The 1⁻ sectors of a biexciton of mass ratio 1.5

Two holes (1, 2) of charge +1 and mass 1.5 and two electrons (3, 4) of charge −1 and mass 1 move in continuous three-dimensional space, with H = Σ pᵢ²/2mᵢ + Σᵢ<ⱼ qᵢqⱼ/rᵢⱼ, ħ = 1 and zero total momentum. The orbital function has L = 1 and odd parity. A sector is named by its signs under exchange of the holes and of the electrons, +1 for a spin singlet and −1 for a triplet. Where does each sector's continuum start, and can levels be proved to lie below it?

Bounds are rounded outwards (lower ones down, upper ones up). Binding energies and percentages come from the printed trial energies and the exact thresholds, and are rounded down.

A trial energy proves binding if it's below the lowest breakup that the sector's symmetry allows. An exciton has the reduced mass 3/5, levels at (−3/10)/n², and ⟨r⟩ = 2.50 in 1s. Two 1s excitons need a relative angular momentum ℓ = 1. Exchanging both the holes and the electrons swaps them, so the product of the signs must be (−1)^ℓ = −1. Excitons in different states can be combined with any signs. A verified local energy (Barta) puts the trion with two holes above −0.3175 and that with two electrons above −0.3156, which is higher than any threshold below.

The trial functions are sums of 1, 4, 12, 35, 100 and 300 correlated Gaussians times a vector, projected on each sector, optimized under a growing cap on their widths and evaluated in ball arithmetic. A last basis of 450 is optimized for four levels. Mean distances are uncertified.

Sector (+1, +1): the signs' product is +1, and the threshold is 1s + 2s, at (−3/10)(1 + 1/4) = −3/8 ≈ −0.37500.
Upper bounds: −0.33927, −0.38417, −0.39890, −0.40164, −0.40201, −0.40204 (36 s).
Four Ritz values: −0.40204, −0.37497, −0.37497, −0.37491.
At least one level is bound, by at least 0.0270. The lowest trial energy is 7.21% below the threshold. Its lowest trial state has ⟨r⟩ = 7.27 (hole–hole), 6.27 (hole–electron) and 7.39 (electron–electron).

Sector (+1, −1): the signs' product is −1, and the threshold is 1s + 1s, at (−3/10)(1 + 1) = −3/5 ≈ −0.60000.
Upper bounds: −0.53390, −0.59108, −0.59692, −0.59921, −0.59938, −0.59993 (30 s).
Four Ritz values: −0.59996, −0.59989, −0.59978, −0.59958.
The best, −0.59996, isn't below the threshold, which neither proves nor excludes binding.

Sector (−1, +1): the signs' product is −1, and the threshold is 1s + 1s, at (−3/10)(1 + 1) = −3/5 ≈ −0.60000.
Upper bounds: −0.53458, −0.59134, −0.59719, −0.59927, −0.59986, −0.59993 (36 s).
Four Ritz values: −0.59996, −0.59989, −0.59977, −0.59958.
The best, −0.59996, isn't below the threshold, which neither proves nor excludes binding.

Sector (−1, −1): the signs' product is +1, and the threshold is 1s + 2s, at (−3/10)(1 + 1/4) = −3/8 ≈ −0.37500.
Upper bounds: −0.32874, −0.37308, −0.37452, −0.37487, −0.37489, −0.37498 (28 s).
Four Ritz values: −0.37499, −0.37499, −0.37497, −0.37495.
The best, −0.37499, isn't below the threshold, which neither proves nor excludes binding.

The trial energy for (+1, +1) lies above two 1s excitons, at −3/5, and would prove nothing without the symmetry argument.